Two strictly correlated dipoles in a Gaussian dot with a dome-shaped core

In the continuous plane, two dipoles have a density ρ that is the sum of a part ∝ (1 − r²/4)³ for r < 2, holding 1.2, and a part ∝ exp(−r²/4), holding 0.8. Pairs at distance d repel with w = 1/d³. V is the least mean repulsion of any plan, a joint distribution of the two positions with density ρ.

Bounds on the repulsion are rounded outwards (lower ones down, upper ones up). Gaps come from the printed numbers.

The distance is at most r₁ + r₂, with equality on opposite sides of the centre. Its mean is therefore at most ∫rρ ≈ 1.2·0.8127 + 0.8·1.772 ≈ 2.393, and as w is falling and convex, V ≥ w(∫rρ) ≥ 0.0729. Convexity also makes it best to match small radii with large ones, since swapping partners brings two distances closer together whenever one pair has both larger radii. With N(r) the mean number within r, the optimal plan has N(r₁) = t and N(r₂) = 2 − t, for t uniform in (0, 1). The two radii meet at r = 1.00.

To bound its energy, cut t into K equal slices. Since w is convex, a pair's mean repulsion in a slice is at least w at its mean distance (Jensen), and at most the chord of w there, drawn across all distances that the positions' ranges allow (w at the least, if they are unbounded). For K = 5, with the chords from unrounded radii:
t | inner radius | outer radius | mean distance | repulsion ≥ | ≤
0 to 0.2 | 0 to 0.388 | 2.35 to ∞ | 0.2558 + 3.035 | 0.0280 | 0.0766
0.2 to 0.4 | 0.388 to 0.564 | 1.69 to 2.35 | 0.4797 + 1.993 | 0.0661 | 0.0781
0.4 to 0.6 | 0.564 to 0.714 | 1.36 to 1.69 | 0.6402 + 1.509 | 0.1007 | 0.1082
0.6 to 0.8 | 0.714 to 0.856 | 1.16 to 1.36 | 0.7852 + 1.259 | 0.1170 | 0.1221
0.8 to 1 | 0.856 to 1.00 | 1.00 to 1.16 | 0.9284 + 1.081 | 0.1232 | 0.1277

Averaging over the slices, with the last upper bound standing for V in gap/V:
K | V ≥ | V ≤ | gap/V | time
1 | 0.0729 | 0.9939 | 1046% | <0.01 s
2 | 0.0828 | 0.2234 | 160% | <0.01 s
5 | 0.08700 | 0.10254 | 18% | 0.01 s
20 | 0.08792 | 0.08896 | 1.2% | 0.03 s
100 | 0.087999 | 0.088062 | 0.072% | 0.1 s
500 | 0.0880050 | 0.0880099 | 0.0056% | 0.5 s

The dual certificate is the Kantorovich potential u, with u′(r) = w′(r + f), where f is the partner's radius, and u(∞) = 0. Then u(r₁) + u(r₂) − w(d) is greatest on the plan, where it equals 0.3152, so V = ∫ρu − 0.3152. Uncertified values:
r | N(r) | f | w(r + f) | u(r) | u(f)
0.085 | 0.010 | 4.18 | 0.0129 | 0.3148 | 0.0133
0.19 | 0.050 | 3.33 | 0.0229 | 0.3133 | 0.0248
0.33 | 0.147 | 2.604 | 0.0396 | 0.3092 | 0.0456
0.48 | 0.298 | 1.987 | 0.0666 | 0.3005 | 0.0814
0.6 | 0.446 | 1.592 | 0.0949 | 0.2878 | 0.1224
0.71 | 0.595 | 1.3712 | 0.1109 | 0.2717 | 0.1545
0.82 | 0.749 | 1.2096 | 0.1196 | 0.2531 | 0.1818
0.93 | 0.903 | 1.0777 | 0.1236 | 0.2331 | 0.2057
1 | 0.997 | 1.0041 | 0.1242 | 0.2201 | 0.2194
1.3 | 1.342 | 0.755 | 0.1152 | 0.1662 | 0.2642
1.7 | 1.604 | 0.5607 | 0.0866 | 0.1092 | 0.2926
2.6 | 1.852 | 0.331 | 0.0397 | 0.0458 | 0.3092